Whole electrons as constraints: performic acid (HOOCHO) as the C–O3 bond stretches, (6e, 6o)

The model geometry is planar Cs, with these bond lengths in Å: O1–O2 1.40; C–O2 1.32; C–O3 1.20; O1–H1 0.99; C–H2 1.10. Angles: O1–O2–C 113°, O3–C–O2 125°, H2–C–O2 108°, H1–O1–O2 103°. Dihedrals: O1–O2–C–O3 0°, H1–O1–O2–C 0°. From there C–O3 is set to r = 1.2, 2.4, 3 and 3.8 Å, the pieces moving rigidly. At each point H is the Coulomb Hamiltonian of 6 electrons in the 6 active orbitals of a ¹A′ CASSCF/cc-pVDZ solution, with 13 inner orbitals (11 a′, 2 a″) kept full. This finite model is defined by its integrals in double precision, and its lower bounds say nothing about the continuum.

The active orbitals are rotated to diagonalize their Löwdin population on one side of the bond, A (O1, O2, C, H1 and H2), assigned to A if that exceeds ½, and made natural within each side. At 3.8 Å, A has orbitals 1, 2, 3 and 4 of these (Cs labels):
1 (a′): σ(C–H2); H2 1s 42%, C 2p 30%
2 (a′): on C; C 2p 63%, C 2s 28%
3 (a″): C 2pπ
4 (a′): σ*(C–H2); H2 1s 54%, C 2p 29%
5 (a′): O3 2p
6 (a″): O3 2pπ

E(r) is H's lowest singlet eigenvalue, in millihartree (mEh) from −263.620 hartree, and the stretching energy is E(3.8 Å) − E(1.2 Å). Do the density-matrix lower bounds share out fractions of an electron, and what does it buy to forbid that?

Energy bounds are rounded outwards (lower ones down, upper ones up). The gaps and percentages that follow come from the printed numbers.

⟨H⟩ is linear in the one- and two-electron density matrices (the moments), so its minimum under conditions that every state obeys is a lower bound, here certified in interval arithmetic. The minimizing moments are called the optimum. With annihilators a, occupations n = a†a and their total N, ⟨B†B⟩ ≥ 0 for any linear combination B of monomials aa (D), a†a† (Q) or a†a (G). For aaa (T1) or a†aa (T2), the three-electron terms cancel in ⟨B†B + BB†⟩ ≥ 0. The moments are spin-invariant, and obey the sum rules ⟨X(N − 6)⟩ = ⟨XS_z⟩ = 0 for X = 1 or a†a.

A count K, meaning a sum of occupations with integer coefficients, has integer eigenvalues, so ⟨(K − j)(K − j − 1)⟩ ≥ 0 for every whole j. This cut is linear in the moments. It says that if ⟨K⟩ has the fractional part f, then K's variance is at least f(1 − f), where G only asks for 0.

Full CI gives a numerically exact trial state Ψ, and a stretching energy of 290.663 mEh. Each lower bound below is followed by its gap to the trial energy, as a share of that. N_A counts the active electrons on A, and is listed by its mean and variance (rounded and uncertified). A ! marks a variance that no state could have.
r | E ≤ | N_A in Ψ | E ≥ by DQG | its N_A | E ≥ by DQG+T1+T2 | its N_A
1.2 Å | 0.207 | 3.553, 0.625 | −4.89 (1.8%) | 3.554, 0.613 | 0.031 (0.061%) | 3.553, 0.624
2.4 Å | 273.43 | 3.941, 0.101 | 258.57 (5.1%) | 3.862, 0.098 ! | 270.42 (1.0%) | 3.897, 0.098
3 Å | 288.654 | 3.997, 0.011 | 281.89 (2.3%) | 3.946, 0.017 ! | 288.325 (0.11%) | 3.986, 0.012 !
3.8 Å | 290.870 | 4.000, 0.000 | 287.18 (1.3%) | 3.960, 0.001 ! | 290.857 (0.0045%) | 3.999, 0.000
So at 3.8 Å, DQG shares the charge between the sides as no state or mixture of states could.

At 3.8 Å, Ψ has the leading weights |211011⟩ 0.989, |011211⟩ 0.0071, |111111⟩ 0.0022, |021111⟩ 0.0010 (digits are occupations), and the mean occupations 1.98, 1.00, 1.00, 0.02, 1.00, 1.00. The DQG optimum has 1.97, 1.01, 0.95, 0.02, 1.02, 1.02. A search over coefficients 0 and ±1 now adds, at first one at a time, cuts that are violated by over 0.001 (n with no arrow counts both spins). Each line describes the optimum under the cuts above it, only the first few are shown, and a sum marked ≈ was taken before rounding. From DQG, each line's cut is the best of up to six tried, except an opening one for N_A.

From DQG, where E ≥ 287.18:
K = N_A = n₁ + n₂ + n₃ + n₄ has the mean 1.972 + 1.013 + 0.952 + 0.024 ≈ 3.960 and, from its terms' variances and covariances, the variance 0.055 + 0.014 + 0.047 + 0.046 + 2(0.010 − 0.019 − 0.046 − 0.024 − 0.002 + 0.001) ≈ 0.001, below 0.960×0.040 = 0.038 (in Ψ, 4.000 and 0.000). Imposing ⟨(K − 3)(K − 4)⟩ ≥ 0 gives E ≥ 288.41, with 33% of the gap closed.
K = n₁↑ + n₂ + n₄ + n₅ − n₆ has the mean 2.025 and the variance 0.012, below 0.025×0.975 = 0.024 (in Ψ, 2.010 and 0.010). Imposing ⟨(K − 2)(K − 3)⟩ ≥ 0 gains next to nothing.
K = n₁↑ + n₂↓ + n₄↑ − n₁↓ − n₄↓ has the mean 0.5069 and the variance 0.2411, below 0.5069×0.4931 = 0.2500 (in Ψ, 0.5001 and 0.2563). Imposing ⟨K(K − 1)⟩ ≥ 0 gives E ≥ 288.63, with 39% of the gap closed so far.
K = n₁↑ + n₄↑ + n₆↑ − n₁↓ − n₄↓ has the mean 0.5004 and the variance 0.2446, below 0.5004×0.4996 = 0.2500 (in Ψ, 0.5000 and 0.2542). Imposing ⟨K(K − 1)⟩ ≥ 0 gains next to nothing.
K = n₁↑ + n₄↑ + n₅↑ − n₁↓ − n₄↓ has the mean 0.5000 and the variance 0.2433, below 0.5000×0.5000 = 0.2500 (in Ψ, 0.5000 and 0.2542). Imposing ⟨K(K − 1)⟩ ≥ 0 gives E ≥ 288.871, with 46% of the gap closed so far.

At 2.4 Å, the orbitals are 1 [σ(C–H2), a′], 2 [on C, a′], 3 [C 2pπ, a″], 4 [σ*(C–H2), a′], 5 [O3 2pπ, a″] and 6 [O3 2p, a′], with the first 4 on A. Ψ has the leading weights |211011⟩ 0.846, |201012⟩ 0.049, |220020⟩ 0.036, |210021⟩ 0.030, and the mean occupations 1.98, 1.01, 0.93, 0.02, 1.06, 1.00. The DQG optimum has 1.97, 1.08, 0.78, 0.03, 1.15, 0.99.

From DQG, where E ≥ 258.57:
K = N_A = n₁ + n₂ + n₃ + n₄ has the mean 1.969 + 1.083 + 0.783 + 0.026 ≈ 3.862 and, from its terms' variances and covariances, the variance 0.059 + 0.166 + 0.183 + 0.050 + 2(0.016 − 0.027 − 0.050 − 0.118 − 0.003 + 0.002) ≈ 0.098, below 0.862×0.138 = 0.119 (in Ψ, 3.941 and 0.101). Imposing ⟨(K − 3)(K − 4)⟩ ≥ 0 gives E ≥ 258.83, with 1.7% of the gap closed.
K = n₁ + n₃ + n₄↑ + n₅ − n₂ − n₆ has the mean 1.857 and the variance 0.011, below 0.857×0.143 = 0.123 (in Ψ, 1.977 and 0.084). Imposing ⟨(K − 1)(K − 2)⟩ ≥ 0 gives E ≥ 259.25, with 4.6% of the gap closed so far.
K = n₂ + n₄↑ + n₆ has the mean 2.072 and the variance 0.034, below 0.072×0.928 = 0.067 (in Ψ, 2.016 and 0.028). Imposing ⟨(K − 2)(K − 3)⟩ ≥ 0 gives E ≥ 259.77, with 8.1% of the gap closed so far.
K = n₂ + n₅ + n₆ − n₁↑ has the mean 2.200 and the variance 0.131, below 0.200×0.800 = 0.160 (in Ψ, 2.078 and 0.083). Imposing ⟨(K − 2)(K − 3)⟩ ≥ 0 gives E ≥ 260.11, with 10% of the gap closed so far.
K = n₂↑ + n₃↑ + n₄↓ + n₅ + n₆↑ − n₄↑ has the mean 2.574 and the variance 0.228, below 0.574×0.426 = 0.245 (in Ψ, 2.531 and 0.256). Imposing ⟨(K − 2)(K − 3)⟩ ≥ 0 gives E ≥ 260.21, with 11% of the gap closed so far.

The lower bounds after up to 42 such cuts each (at most 12 a round), with the share of each gap that the cut for N_A alone closes, and that all of them close (– if the search found none violated by over 0.001 at the start, or there was no gap):
r | DQG and cuts | N_A alone | all cuts | DQG+T1+T2 and cuts | N_A alone | all cuts
1.2 Å | −4.88 (1.8%) | – | 0.2% | 0.031 (0.061%) | – | –
2.4 Å | 260.43 (4.5%) | 1.7% (E ≥ 258.83) | 13% | 270.42 (1.0%) | – | –
3 Å | 284.19 (1.5%) | 16% (E ≥ 282.96) | 34% | 288.329 (0.11%) | 1.2% (E ≥ 288.329) | 1.2%
3.8 Å | 289.090 (0.61%) | 33% (E ≥ 288.41) | 52% | 290.857 (0.0045%) | – | –

At 3.8 Å, DQG with cuts (3.4 s, the whole search included) is still looser than DQG+T1+T2 without (0.7 s). In this orbital space the stretching energy is at least 287.18 − 0.207 = 286.973 mEh by DQG, and at least 290.857 − 0.207 = 290.65 by DQG+T1+T2.